Two-sided bounds for a Dirac particle in a Woods–Saxon well

In the continuum in two dimensions (ħ = c = 1, unit mass), the radial Dirac equations are G′ + κG/r = (1 + E − V)F and F′ − κF/r = (1 − E + V)G, with V = −1.2/(1 + e^(r − 10)). Bound the lowest level above −1 for κ = −1/2, κ = −3/2 and κ = 1/2. Errors are relative to the binding energy 1 − E.

Bounds are rounded outwards (lower ones down, upper ones up). Errors come from the printed numbers.

Eliminating F shows that Q = ∫[(G′ + κG/r)²/(1 + E − V) + (1 − E + V)G²] dr vanishes on an eigenfunction. Its denominator is positive for E > −1, as V ≤ 0. Completing the square with any guess y(r) for −F/G gives Q ≥ ∫(1 + y²)(L − E)G² dr, where L = V + (1 − y² + y′ − 2κy/r)/(1 + y²). So E ≥ inf L. Since Q falls as E rises, any G with Q < 0 at a trial energy under 1 puts a level below it (Talman's minimax). Averages are taken in G². From a simple start, and with coefficients from convex optimization, each step adds the term that does best and can be rounded and proved in interval arithmetic, with near ties going to the shorter formula. A few of the others, picked by rank, are compared with it, using unrounded and uncertified optima. The tables give L at a few radii, the lower bound's error, and the time to round and prove it. Errors are measured from the middle of a validated node count's interval.

Take κ = −1/2.
1. With y = 0.06, L = V + (0.9964 + 0.06/r)/1.0036 ≥ −0.19, tightest at r ≈ 4.2.
2. Adding r/√(100 + r²) removes 43% of the error. That gain would be 96% as large with e^(−0.1r) and 21% with 1/(1 + r). The constant drops out. With y = 0.2r/√(100 + r²), y′ + y/r = 0.2(200 + r²)/(100 + r²)^(3/2) and L ≥ −0.176, tightest at r ≈ 4.9.
3. Adding r/(100 + r²) removes 59% of the error. That gain would be 66% as large with r/√(25 + r²) and under 1% with e^(−r). With y = r/√(100 + r²) − 8.26r/(100 + r²), y′ + y/r = (200 + r²)/(100 + r²)^(3/2) − 1652/(100 + r²)² and L ≥ −0.1652, tightest at r ≈ 0 and 5.6.
A node count gives −0.15782 < E < −0.15781.
step | L(0.4) | L(1.8) | L(3.6) | L(5.6) | L(8) | error | time
1 | −0.058 | −0.174 | −0.189 | −0.182 | −0.057 | 2.8% | 40 ms
2 | −0.160 | −0.163 | −0.172 | −0.174 | −0.063 | 1.6% | 90 ms
3 | −0.1650 | −0.1632 | −0.1617 | −0.1651 | −0.0894 | 0.64% | 0.2 s
G = √r e^(−0.32r) has ⟨V⟩ ≈ −1.17566 and ⟨0.32²/(0.875 − V)⟩ ≈ 0.05022, whose sum is below −1.125, so E ≤ −0.125 (2.8%). G = √r e^(−0.0337r²) has ⟨V⟩ ≈ −1.189398 and ⟨(0.0674r)²/(0.8444 − V)⟩ ≈ 0.033784, whose sum is below −1.1556, so E ≤ −0.1556 (0.19%). The Schrödinger equation gives about −0.158111, rest mass included, which only the node count excludes.

Take κ = −3/2.
1. With y = 0.1, L = V + (0.99 + 0.3/r)/1.01 ≥ −0.153, tightest at r ≈ 5.3.
2. Adding r e^(−0.5r) removes 47% of the error. That gain would be 99% as large with r/√(400 + r²). With y = 0.24 − 0.25r e^(−0.5r), y′ + 3y/r = 0.72/r + (0.125r − 1)e^(−0.5r) and L ≥ −0.128, tightest at r ≈ 6.1.
A node count gives −0.09992 < E < −0.09991.
step | L(2) | L(3.2) | L(4.9) | L(6.6) | L(9) | error | time
1 | −0.071 | −0.126 | −0.152 | −0.136 | 0.136 | 4.8% | 30 ms
2 | −0.122 | −0.108 | −0.117 | −0.124 | 0.112 | 2.6% | 0.2 s
G = r^(3/2) e^(−0.46r) has ⟨V⟩ ≈ −1.15910 and ⟨0.46²/(0.943 − V)⟩ ≈ 0.10138, whose sum is below −1.057, so E ≤ −0.057 (3.9%). G = r^(3/2) e^(−0.0408r²) has ⟨V⟩ ≈ −1.176496 and ⟨(0.0816r)²/(0.9037 − V)⟩ ≈ 0.080193, whose sum is below −1.0963, so E ≤ −0.0963 (0.33%).

Take κ = 1/2.
1. With y = −0.97/r + 0.1, y′ − y/r = 1.94/r² − 0.1/r and L ≥ −0.154, tightest at r ≈ 5.3.
2. Adding r/√(400 + r²) removes 68% of the error. That gain would be 99% as large with e^(−0.05r). With y = −0.6/r − 0.2 + 1.12r/√(400 + r²), y′ − y/r = 1.2/r² + 0.2/r − 1.12r²/(400 + r²)^(3/2) and L ≥ −0.118, tightest at r ≈ 2.4 and 6.2.
3. Adding r/(20 + r) removes 30% of the error. That gain would be 97% as large with 1/(10 + r). With y = −0.95/r + 0.1 + 5r/√(400 + r²) − 5.854r/(20 + r), y′ − y/r = 1.9/r² − 0.1/r − 5r²/(400 + r²)^(3/2) + 5.854r/(20 + r)² and L ≥ −0.113, tightest at r ≈ 2.8 and 6.3.
A node count gives −0.10135 < E < −0.10134.
step | L(1) | L(3.1) | L(4.8) | L(6.6) | L(9) | error | time
1 | −0.014 | −0.123 | −0.151 | −0.136 | 0.135 | 4.8% | 0.1 s
2 | −0.012 | −0.113 | −0.111 | −0.116 | 0.078 | 1.5% | 0.2 s
3 | −0.049 | −0.112 | −0.108 | −0.112 | 0.057 | 1.1% | 0.4 s
G = r^(3/2) e^(−0.46r) has ⟨V⟩ ≈ −1.15910 and ⟨(2/r − 0.46)²/(0.941 − V)⟩ ≈ 0.09966, whose sum is below −1.059, so E ≤ −0.059 (3.8%). G = r^(3/2) e^(−0.0403r²) has ⟨V⟩ ≈ −1.175604 and ⟨(2/r − 0.0806r)²/(0.9023 − V)⟩ ≈ 0.077850, whose sum is below −1.0977, so E ≤ −0.0977 (0.33%).

Without the node counts, the best bounds above put E(−3/2) − E(−1/2) between 0.027 and 0.069, and E(1/2) − E(−3/2) between −0.017 and 0.031, which leaves the sign of this spin–orbit splitting open.